Band minimum with Rashba spin–orbit coupling and a Zeeman term, in a centred rectangular lattice with plane group cm

A spin-½ particle in the infinite plane has H = p² + p₁σy − p₂σx + 0.1 σz + V, where p₁ and p₂ are the components of −i∇ along ∇x and across it (on the side of ∇y), and

V = 0.6 C₁ + 0.6 C₂ + 0.3 C₃
C₁ = cos x cos y
C₂ = cos x sin y
C₃ = cos 2y

The coordinates are the phases bᵢ·r of the conventional cell's reciprocal basis, so ∇² = ∂x² + 0.5∂y², with energies in units of ħ²b₁²/2m. Reciprocal vectors G = (h, j) have integer entries with h + j even, and |G|² = h² + 0.5j². Bound its least energy E₁ over all Bloch vectors. Γ is the point k = 0.

Bounds are rounded outwards (lower ones down, upper ones up), and squared distances are rounded up. Percentages come from the printed numbers.

Term by term V ≥ −(0.6×1 + 0.6×1 + 0.3×1) = −1.5, and subdividing the cell proves V ≥ v = −1. First bound E₀, the least energy of p² + V, whose eigenfunction is positive and so fully symmetric.

function | t = p² | mean square
f₁ = 1 | 0 | 1
f₂ = cos x cos y | 1.5 | 1/4
f₃ = cos x sin y | 1.5 | 1/4
f₄ = cos 2y | 2 | 1/2
f₅ = sin 2y | 2 | 1/2
f₆ = cos 2x | 4 | 1/2
f₇ = cos x cos 3y | 5.5 | 1/4
f₈ = cos 2x cos 2y | 6 | 1/4
f₉ = cos 2x sin 2y | 6 | 1/4

C₁f₁ = f₂
C₂f₁ = f₃
C₃f₁ = f₄
Vf₁ = 0.6 f₂ + 0.6 f₃ + 0.3 f₄
C₁f₂ = (1/4) f₁ + (1/4) f₄ + (1/4) f₆ + (1/4) f₈
C₂f₂ = (1/4) f₅ + (1/4) f₉
C₃f₂ = (1/2) f₂ + (1/2) f₇
Vf₂ = 0.15 f₁ + 0.15 f₂ + 0.15 f₄ + 0.15 f₅ + 0.15 f₆ + 0.15 f₇ + 0.15 f₈ + 0.15 f₉

Orthogonal to f₁ and f₂, p² + V ≥ t + v ≥ 1.5 − 1 = 0.5. So E = −0.205 is a lower bound if the Schur complement of p² + V − E on f₁ and f₂ is nonnegative. Each other function lowers that by at most the product of its couplings over t + v − E, which leaves [[a, b], [b, c]], with
a = 0.205 − 0.09/0.705 − 0.045/1.205 ≥ 0.0399
c = 0.46375 − 0.0225/1.205 − 0.01125/3.205 − 0.005625/4.705 − 0.01125/5.205 ≥ 0.4382
|b| = |0.15 − 0.0225/1.205| ≤ 0.1314
As a > 0 and ac ≥ b², E₀ ≥ −0.205. From above, f₁ + u f₂ has energy (0.3 u + 0.4125 u²)/(1 + 0.25 u²), and u = −0.35 gives E₀ ≤ −0.052. More functions give −0.1400 ≤ E₀ ≤ −0.1399.

Without V the least energy is min [p² − √(p² + 0.01)] = −0.26, so E₁ ≥ −1.260. Multiplying the minimizing spinor plane wave by that eigenfunction gives E₁ ≤ E₀ − 0.26 ≤ −0.399. Completing squares, H = (p₁ + 0.5σy)² + (p₂ − 0.5σx)² − 0.5 + 0.1σz + V. A gauge field, even a matrix one, can't bring the kinetic energy below that of the spinor's modulus, so this diamagnetic inequality gives E₁ ≥ E₀ − 0.5 − 0.1 ≥ −0.740. Or give a share s of p² to the spin terms and the rest to V, and add the two parts' least energies. These rows include the best of s = 0.1, 0.2, …, 0.9:

s | spin part ≥ | lattice part ≥ | E₁ ≥
0.4 | −0.629 | −0.225 | −0.854
0.6 | −0.423 | −0.314 | −0.737
0.8 | −0.321 | −0.479 | −0.800

V's symmetries, with the spin turned to match and time reversed for each reflection, leave 1/2 of the zone, a quadrilateral with corners (3/4, 0), (1/4, 1), (−1/4, 1) and (−3/4, 0). Keep 86 spinor waves, and use H ≥ p² − |p| − 1.1 on the rest, with |p| ≥ |G| − max |k|, in a Schur complement at energy 0.6, to get a lower matrix. Cut the domain into cells, and let μ be the lower matrix's least eigenvalue at k, which is at most the lowest band there. For any point c, μ − |k − c|² is concave in k, so its least value at the corners bounds the whole cell. With rounded entries, eight triangles give E₁ ≥ −0.576:

corners | μ there | c | squared distance to c | least difference
(−3/8, 0), (−1/2, 1/2), (−3/4, 0) | −0.465, −0.468, −0.495 | (−0.6, 0.17) | 0.066, 0.065, 0.037 | −0.533
(0, 0), (−1/2, 1/2), (−3/8, 0) | −0.373, −0.468, −0.465 | (−0.31, 0.31) | 0.145, 0.055, 0.053 | −0.523
(0, 0), (−1/4, 1), (−1/2, 1/2) | −0.373, −0.467, −0.468 | (−0.19, 0.56) | 0.193, 0.101, 0.098 | −0.568
(1/4, 1/2), (−1/4, 1), (0, 0) | −0.468, −0.467, −0.373 | (−0.06, 0.63) | 0.105, 0.105, 0.203 | −0.576
(1/4, 1/2), (1/4, 1), (−1/4, 1) | −0.468, −0.495, −0.467 | (0.03, 0.8) | 0.094, 0.069, 0.099 | −0.566
(1/2, 1/2), (1/4, 1), (1/4, 1/2) | −0.468, −0.495, −0.468 | (0.36, 0.79) | 0.062, 0.035, 0.055 | −0.530
(3/4, 0), (1/4, 1/2), (0, 0) | −0.467, −0.468, −0.373 | (0.44, 0.13) | 0.105, 0.105, 0.203 | −0.576
(3/4, 0), (1/2, 1/2), (1/4, 1/2) | −0.467, −0.468, −0.468 | (0.5, 0.25) | 0.094, 0.032, 0.094 | −0.562

Ritz's value at about (−0.664, 0.0005), found by the bisection below, gives E₁ ≤ −0.496628. The slack is the distance to the best upper bound, as a share of E₀ − E₁ ≈ 0.357. Now bisect the worst cell repeatedly, each half keeping its parent's bound if that is better. Here the corner values and distances aren't rounded.

method | E₁ ≥ | slack | time
diamagnetic | −0.740 | 68% | –
sharing, s = 0.6 | −0.737 | 67% | –
two triangles | −1.043 | 153% | 18 ms
eight triangles | −0.572 | 21% | 0.1 s
30 triangles | −0.5026 | 1.7% | 0.4 s
120 triangles | −0.496629 | 0.00028% | 1.7 s

So −0.496629 ≤ E₁ ≤ −0.496628. At Γ the band is at least −0.373, so the minimum isn't there. The spin terms gain between 1.37 and 1.38 times what they do without V. At other couplings:

spin–orbit terms times | E₀ − E₁ | without V | a near-best k
0.5 | [0.121, 0.123] | 0.103 | (−0.13, 0.03)
1 | [0.356, 0.357] | 0.260 | (−0.66, 0.0005)
1.5 | [0.746, 0.747] | 0.567 | (0.17, 1.00)